A Delsarte–Yudin test of the 2-element subsets of 21 objects with all antipodes as a ground state of 1/(r² + 2) on S¹⁹

N = 420 classical particles lie on the unit sphere in ℝ²⁰, and r is the chord between two. The energy E sums 1/(r² + 2) over all 87990 pairs, and E₀ is its minimum. The candidate is the vectors in ℝ²¹ with 2 entries 19 and 19 entries −2, normalized, in the hyperplane of zero sum, together with their negatives.

Bounds are rounded outwards (lower ones down, upper ones up). Unlike other decimals, differences from a bound (also as percentages) use its printed value.

Each has squared length 798. Moving j of the positive entries, in C(2, j) C(19, j) ways, lowers the dot product by 441j, so the inner product of the unit vectors is 1 − (21/38)j. The negatives repeat each count with the opposite sign.

With t = x·y = 1 − r²/2, a pair has f(t) = 1/(4 − 2t). The zonal polynomials of S¹⁹ are P₁ = t, P₂ = (20t² − 1)/19, P₃ = (22t³ − 3t)/19, P₄ = (176t⁴ − 44t² + 1)/133, P₅ = (208t⁵ − 80t³ + 5t)/133, … Decimals are calculated from unrounded values, and then rounded.
t | partners n | f | P₂ | P₃ | P₄ | P₅
−1 | 1 | 1/6 | 1 | −1 | 1 | −1
−17/38 | 38 | 19/93 | 1084/6859 | −17221/521284 | −0.0056868 | 0.0090131
−2/19 | 171 | 19/80 | −281/6859 | 1990/130321 | 9943/2476099 | −0.0032759
2/19 | 171 | 19/72 | −281/6859 | −1990/130321 | 9943/2476099 | 0.0032759
17/38 | 38 | 19/59 | 1084/6859 | 17221/521284 | −0.0056868 | −0.0090131
So E/N = ½ Σ n f = 46488013/877920. The candidate's structure factors S_k = 1 + Σ n P_k are S₁ = 0, S₂ = 0, S₃ = 0, S₄ = 383292/130321, S₅ = 0, so it's a 3-design. Any configuration's S_k are sums of squares, and for h = Σ c_k P_k,
2E/N = 420c₀ − h(1) + Σ n (f − h) + Σ_(k≥1) c_k S_k.
A bound needs h ≤ f and c₁, c₂, … ≥ 0.

In an ideal 4-design, the 419 partners would have Σt = −1, Σt² = 20, Σt³ = −1, Σt⁴ = 41/22. Radau quadrature puts them at −1 and the roots of 22t² − 1, that is at −1, −0.2132, 0.2132, with weights 1, 209, 209. Let h touch f nearby. The divided differences of f at −1, −1/5, −1/5, 1/5, 1/5 are
order 0: 1/6, 5/22, 5/22, 5/18, 5/18
order 1: 5/66, 25/242, 25/198, 25/162
order 2: 25/726, 125/2178, 125/1782
order 3: 125/6534, 625/19602
order 4: 625/58806
Newton's products expand as
t + 1 = 1 + P₁
(t + 1)(t + 1/5) = 1/4 + (6/5) P₁ + (19/20) P₂
(t + 1)(t + 1/5)² = 11/100 + (317/550) P₁ + (133/100) P₂ + (19/22) P₃
(t + 1)(t + 1/5)²(t − 1/5) = 3/440 + (159/1375) P₁ + (779/2000) P₂ + (57/55) P₃ + (133/176) P₄
So h = 0.2532099 + (55775/431244) P₁ + (58615/940896) P₂ + (11875/431244) P₃ + 0.008031513 P₄. The slack f − h = (625/58806)(t + 1)(t + 1/5)²(t − 1/5)²/(2 − t) is nonnegative on [−1, 1). Hence E₀/N ≥ (420c₀ − h(1))/2 ≈ (420 × 0.2532099 − 3139/6534)/2, and
52.9338 ≤ E₀/N ≤ 52.9525.

These bounds differ by 0.0187, which is 19% of the 0.101 saved over random positions. Of the slack, 6.3% comes from t = −17/38, 1.7% from t = −2/19, 2.4% from t = 2/19, 26.0% from t = 17/38 and 63.6% from S₄.

Lower degrees give 52.31 (degree 1, contacts at −0.002), 52.73 (degree 2, contacts at −1, 0.045) and 52.929 (degree 3, contacts at −0.243, 0.196).